Weighted cluster bounds for the ionic t–V model on a branched chain with five sites per cell at n = 2/5

Spinless fermions move on an infinite one-dimensional lattice with sites A, B, C, D and E in each cell. Each cell's bonds, with the far end's cell offset in brackets, are of three types:
  α: A–D, D–A(1)
  β: A–E
  γ: B–E, C–E
Coordination numbers are 3 for A and E, 1 for B and C, and 2 for D.

  H = Σ_bonds [−t T_ij + V n_i n_j] + Σ_sites ε n_i,

with T_ij = c†_i c_j + h.c. and n_i = c†_i c_i. Here t = 1 and V = 4; ε = −2 on A, B and C; ε = 2 on D and E. There are n = 2/5 fermions per site, or 2 per cell, and e is the ground-state energy per site. How well do clusters of 2 to 14 sites bound e from below?

Bounds are rounded outwards (lower ones down, upper ones up), and levels are rounded down unless marked “about”. Unless stated otherwise, gaps and percentages come from the printed numbers.

Single bonds. Sharing each site's terms equally among its bonds writes H − μ Σ n_i, with μ = −2.6, as a sum of two-site operators h.
  α, 2 per cell (1 = A, 2 = D): h = −T_12 + 4 n_1 n_2 + 0.2 n_1 + 2.3 n_2. With N = 0 to 2 fermions the lowest levels are 0, −0.2 and 6.5.
  β, 1 per cell (1 = A, 2 = E): h = −T_12 + 4 n_1 n_2 + 0.2 n_1 + (23/15) n_2. The levels are 0, 13/15 − (1/3)√13 ≥ −0.3352 and 86/15.
  γ, 2 per cell (1 = B, 2 = E): h = −T_12 + 4 n_1 n_2 + 0.6 n_1 + (23/15) n_2. The levels are 0, 16/15 − (1/15)√274 ≥ −0.0369 and 92/15.
A cell has ⟨Σ n_i⟩ = 2, so e ≥ [2 × (−0.2) − 0.3352 + 2 × (−0.0369) − 2.6 × 2]/5 = −1.2018.

Upper bounds come from trial states. Uncorrelated sites, filled at random so as to minimize just the on-site terms, have energy −0.8. A Hartree–Fock state in a doubled cell (densities that differ by up to 0.64 on equivalent sites) gives e ≤ −0.93903. Matrix-product states of bond dimension 16 and 40 give e ≤ −0.94521 and −0.94522. A gap is the distance from a lower bound to −0.94522, relative to the energy −0.8 + 0.94522 = 0.14522 gained over the uncorrelated sites.

Anderson's clusters. Averaging a ground state over the lattice's symmetries keeps its energy and gives equivalent terms equal means. The equivalent sites are B ~ C. So if a cluster operator h has the same total coefficient, for each type of term, as one cell of H − μ Σ n_i, then 5e − 2μ = ⟨h⟩, which is at least the lowest level λ of h over all sectors of particle number. Each bound has its own best μ, and a cluster's means refer to a mixture of the lowest states of h with the right density. Several clusters (I, II, …) may share h, and then their λ add. In equal sharing, each of them counts once for every symmetric copy that it has per cell. The table gives the lower bound on e when each total is shared equally, and when the shares are optimized. Sites are named by position, so B1 is site B of cell 1.
row | sites | shape | bonds | largest sector | equal weights | optimized | gap | seconds
(a) | A0 B0 E0; A0 D0 E0 | path; path | 1β 1γ; 1α 1β | 3 | −1.23669 | −1.08847 | 99% | <0.1
(b) | A0 B0 E0; A0 D0 A1 | path; path | 1β 1γ; 2α | 3 | −1.08822 | −1.06509 | 83% | <0.1
(c) | A0 B0 D0 E0 | path | 1α 1β 1γ | 6 | −1.06351 | −1.06351 | 81% | <0.1
(d) | A0 B0 C0 D0 E0 | tree | 1α 1β 2γ | 10 | −1.03716 | −1.03716 | 63% | <0.1
(e) | D0 A1 B1 C1 D1 E1 | tree | 2α 1β 2γ | 20 | −1.01694 | −1.01694 | 49% | <0.1
(f) | A0 B0 C0 D0 E0 A1 E1 | tree | 2α 2β 2γ | 35 | −1.00092 | −0.96567 | 14% | <0.1
(g) | A0 D0 A1 B1 C1 D1 E1 | tree | 3α 1β 2γ | 35 | −0.96797 | −0.95926 | 9.7% | <0.1
(h) | A0 B0 C0 D0 E0 A1 B1 E1 | tree | 2α 2β 3γ | 70 | −0.99254 | −0.96566 | 14% | 0.1
(i) | A0 D0 A1 B1 C1 D1 E1 A2 | tree | 4α 1β 2γ | 70 | −0.96453 | −0.95305 | 5.4% | 0.1
(j) | A0 B0 C0 D0 E0 A1 B1 C1 E1 | tree | 2α 2β 4γ | 126 | −0.96405 | −0.96405 | 13% | <0.1
(k) | D0 A1 B1 C1 D1 E1 A2 D2 E2 | tree | 4α 2β 2γ | 126 | −1.01405 | −0.95677 | 8.0% | 0.2
(l) | A0 B0 C0 D0 E0 A1 B1 C1 D1 E1 | tree | 3α 2β 4γ | 252 | −0.97385 | −0.95849 | 9.1% | 0.6
(m) | A0 D0 A1 B1 C1 D1 E1 A2 B2 C2 D2 E2 | tree | 5α 2β 4γ | 924 | −0.96651 | −0.95107 | 4.0% | 1
(n) | A0 B0 C0 D0 E0 A1 B1 C1 D1 E1 A2 B2 C2 E2 | tree | 4α 3β 6γ | 3432 | −0.95244 | −0.95114 | 4.1% | 2
(o) | D0 A1 B1 C1 D1 E1 A2 B2 C2 D2 E2 A3 D3 E3 | tree | 6α 3β 4γ | 3432 | −0.99555 | −0.95100 | 4.0% | 4
With equal weights (h), (k), (l), (m) and (o) each lose to some smaller cluster. Optimized, (m) with 12 sites beats every equal-weight row.

Number the sites as listed, from 1. Row (a) has bonds β 13, γ 23 in I and α 12, β 13 in II. Its optimized weights, at μ = −2.06, round to
  h on I = −T_13 − 2 T_23 + 3.86 n_1 n_3 + 8 n_2 n_3 − 0.78 n_1 + 0.12 n_2 + 4.17 n_3.
  h on II = −2 T_12 + 8 n_1 n_2 + 0.14 n_1 n_3 + 0.84 n_1 + 4.06 n_2 − 0.11 n_3.
With 0, 1, 2, … fermions the lowest levels are about 0.00, −1.205, −1.207, 15.37 on I; 0.00, −0.118, −0.114, 12.93 on II. The proved minima give e ≥ [−1.20707 − 0.11751 − 2.06 × 2]/5 ≥ −1.08892. A separate certificate, not shown, has less rounded coefficients, and its own minima over all particle numbers give −1.08847.

Row (b) has bonds β 13, γ 23 in I and α 12 23 in II. Its optimized weights, at μ = −1.9, round to
  h on I = −T_13 − 2 T_23 + 4 n_1 n_3 + 8 n_2 n_3 − 0.51 n_1 − 0.2 n_2 + 3.9 n_3.
  h on II = −2(T_12 + T_23)/2 + 8(n_1 n_2 + n_2 n_3)/2 + 0.41(n_1 + n_3)/2 + 3.9 n_2.
The levels are about 0.00, −1.252, −1.250, 15.19 on I; 0.00, −0.274, 0.16, 12.31 on II. The proved minima give e ≥ [−1.25169 − 0.27415 − 1.9 × 2]/5 ≥ −1.06517. A separate certificate with less rounded coefficients gives −1.06509.

Row (i) has bonds α 12 23 36 68, β 37, γ 47 57. In its certificate, at μ = −1.825, h is the sum over rows of the coefficient times the average of the operators.
operators | equal share | mean at equal shares (uncertified) | optimized coefficient, rounded
T_ij on α bonds, total −2:
  T_12, T_68 | 1/2 | 0.44 | −0.881
  T_23, T_36 | 1/2 | 0.21 | −1.119
n_i n_j on α bonds, total 8:
  n_1 n_2, n_6 n_8 | 1/2 | 0.003 | 3.901
  n_2 n_3, n_3 n_6 | 1/2 | 0.004 | 4.099
n_i on A, total −0.175:
  n_1, n_8 | 2/3 | 0.82 | 0.036
  n_3 | 1/3 | 0.34 | −0.211
The terms that leave no choice add −T_37 − 2(T_47 + T_57)/2 + 4 n_3 n_7 + 8(n_4 n_7 + n_5 n_7)/2 − 0.35(n_4 + n_5)/2 + 3.825(n_2 + n_6)/2 + 3.825 n_7.
The levels are about 0.00, −0.93, −1.098, −1.115, −1.115, −1.01, 4.82, 11.01, 27.12. The proved minimum gives e ≥ [−1.11528 − 1.825 × 2]/5 ≥ −0.95306. A separate certificate with less rounded coefficients gives −0.95305. Equal weights let ⟨n_1⟩ exceed ⟨n_3⟩ by 0.48, and the optimum brings both to about 0.62.

Reweighting (i) gains 0.01148, or 59% of its gap at equal weights. By the unrounded bounds of separate runs, reweighting only n_i gives 97% of that gain, only T_ij gives 82% and only n_i n_j gives 2%. Reweighting all but n_i gives 96%, all but T_ij gives over 99% and all but n_i n_j gives over 99%.

The gap 0.00783 of (i) splits among the terms of H by the difference of their uncertified means:
term | coefficient per site | mean in the bound | in the best trial state | part of the gap
T_ij on α bonds | −0.4 | 0.32439 | 0.27491 | 0.0198
T_ij on β bonds | −0.2 | 0.21567 | 0.22032 | −0.0009
T_ij on γ bonds | −0.4 | 0.26932 | 0.27143 | −0.0008
n_i n_j on α bonds | 1.6 | 0.00488 | 0.00357 | −0.0021
n_i n_j on β bonds | 0.8 | 0.01166 | 0.00782 | −0.0031
n_i n_j on γ bonds | 1.6 | 0.00725 | 0.00751 | 0.0004
n_i on A | −0.4 | 0.62401 | 0.55492 | 0.0276
n_i on B and C | −0.8 | 0.62623 | 0.66417 | −0.0304
n_i on D | 0.4 | 0.06393 | 0.05367 | −0.0041
n_i on E | 0.4 | 0.05960 | 0.06307 | 0.0014

Result: −0.95100 ≤ e ≤ −0.94522, a gap of 4.0%. The lower bound comes from row (o), by a separate certificate that is not shown. The best mean-field energy found, −0.93903, is too high by 0.00619 to 0.01197.